Ground-state phase diagram of the Ising model on the triangles-in-kagome lattice

The infinite triangles-in-kagome lattice has sites (2,0), (0,2), (2,2) of type A and (−1,−1), (2,−1), (1,1), (2,1), (−1,2), (1,2) of type B, repeated with periods (4,0) and (0,4), with metric R² = x² + xy + y². Each site has a spin σ = ±1, and H = Σ J σᵢσⱼ + Σ Y σᵢσⱼσₖσₗ, counting each pair once, with couplings labelled by symmetry class. Y acts on every image of the rhombus (2,0), (1,1), (2,1), (1,2) (2/3 per site).

class | R² | example | pairs per site
1 | 1 | (2,0) to (1,1), A–B | 4/3
1′ | 1 | (1,1) to (2,1), B–B | 2/3

Bound the ground-state energy per site, E₀, for all real J₁, J₁′ and Y.

With spatial averages C = ⟨σᵢσⱼ⟩ and U = ⟨σᵢσⱼσₖσₗ⟩, the energy per site is E = (4/3)J₁C₁ + (2/3)J₁′C₁′ + (2/3)YU. An inequality that holds in every state of a small cluster can be averaged over all the cluster's symmetry images. That makes it a linear constraint on these moments in any configuration, periodic or not. Below, a, b, c, … are the values on a cluster's sites, in order, and brackets give the classes of their pairs.

On the equilateral triangle a (2,0), b (1,1), c (2,1) [ab, ac in class 1; bc in 1′], ⟨(b+c−a)²⟩ = 3 − 4C₁ + 2C₁′ ≥ 1, as the sum is odd, so L₁ = 1 − 2C₁ + C₁′ ≥ 0.
On the equilateral triangle a (1,1), b (2,1), c (1,2) [all pairs in class 1′], (a+b+c)² ≥ 1 gives L₂ = 1 + 3C₁′ ≥ 0.
On the sites of L₁, (a+b+c)² ≥ 1 gives L₃ = 1 + 2C₁ + C₁′ ≥ 0.
On the rhombus a (2,0), b (1,1), c (2,1), d (1,2), add these lines, whose means follow the arrows:
  −(ab + ac) → −2C₁
  −(bd + cd) → −2C₁′
  2abcd → 2U
Over 2⁴ states the least sum is −2, so L₄ = 1 − C₁ − C₁′ + U ≥ 0.
On the sites of L₄, add:
  −(ab + ac) → −2C₁
  bd + cd → 2C₁′
  −2abcd → −2U
Over 2⁴ states the least sum is −2, so L₅ = 1 − C₁ + C₁′ − U ≥ 0.
On the sites of L₄, add:
  ab + ac → 2C₁
  −(bd + cd) → −2C₁′
  −2abcd → −2U
Over 2⁴ states the least sum is −2, so L₆ = 1 + C₁ − C₁′ − U ≥ 0.
On the sites of L₄, add:
  ab + ac → 2C₁
  bd + cd → 2C₁′
  2abcd → 2U
Over 2⁴ states the least sum is −2, so L₇ = 1 + C₁ + C₁′ + U ≥ 0.

These enclose a polytope with 6 vertices. As E is linear, its least value at a vertex bounds E₀ from below.

vertex | k with Lₖ = 0 | C₁ | C₁′ | U | E
I | 1, 4, 5, 6 | 1 | 1 | 1 | (4J₁ + 2J₁′ + 2Y)/3
II | 1, 2, 5 | 1/3 | −1/3 | 1/3 | (4J₁ − 2J₁′ + 2Y)/9
III | 1, 2, 4, 7 | 1/3 | −1/3 | −1 | (4J₁ − 2J₁′ − 6Y)/9
IV | 2, 3, 5, 6 | −1/3 | −1/3 | 1 | (6Y − 4J₁ − 2J₁′)/9
V | 2, 3, 7 | −1/3 | −1/3 | −1/3 | (−4J₁ − 2J₁′ − 2Y)/9
VI | 3, 4, 6, 7 | −1 | 1 | −1 | (2J₁′ − 4J₁ − 2Y)/3

Periodic structures realize these:
I: σ = +1 everywhere.
II: σ = +1 only where y ≡ 2 mod 4 (9-site cell).
III: σ = +1 only at (1,2), (3,2), with periods (4,0), (0,4) (9-site cell).
IV: σ = −1 only where x + y ≡ 1 mod 2 (9-site cell).
V: σ = +1 only where x + 2y ≡ 0 mod 4 (9-site cell).
VI: σ = −1 on type A and σ = +1 on type B.

As all 6 are realized, the bound is always exact. A realized vertex is a ground state wherever no adjacent vertex (in brackets) is lower:
I: 2J₁ + 2J₁′ + Y ≤ 0 (II), 2J₁ + 2J₁′ + 3Y ≤ 0 (III), 2J₁ + J₁′ ≤ 0 (IV), 2J₁ + Y ≤ 0 (VI).
II: 2J₁ + 2J₁′ + Y ≥ 0 (I), Y ≤ 0 (III), Y ≥ 2J₁ (IV).
III: 2J₁ + 2J₁′ + 3Y ≥ 0 (I), Y ≥ 0 (II), Y ≥ 2J₁ (V), J₁′ ≥ 2J₁ (VI).
IV: 2J₁ + J₁′ ≥ 0 (I), 2J₁ ≥ Y (II), Y ≤ 0 (V), 2J₁′ ≥ 2J₁ + 3Y (VI).
V: 2J₁ ≥ Y (III), Y ≥ 0 (IV), 2J₁′ ≥ 2J₁ + Y (VI).
VI: 2J₁ + Y ≥ 0 (I), 2J₁ ≥ J₁′ (III), 2J₁ + 3Y ≥ 2J₁′ (IV), 2J₁ + Y ≥ 2J₁′ (V).

The last table starts from the box in which each moment has its own range, and admits the Lₖ by cluster size. It counts the region's vertices and those that a structure realizes. The searches whose results were kept took 0.3 s.

inequalities | vertices | realized | relative volume
none | 8 | 2 | 5.06
up to 3 sites | 8 | 4 | 2.25
up to 4 sites | 6 | 6 | 1.00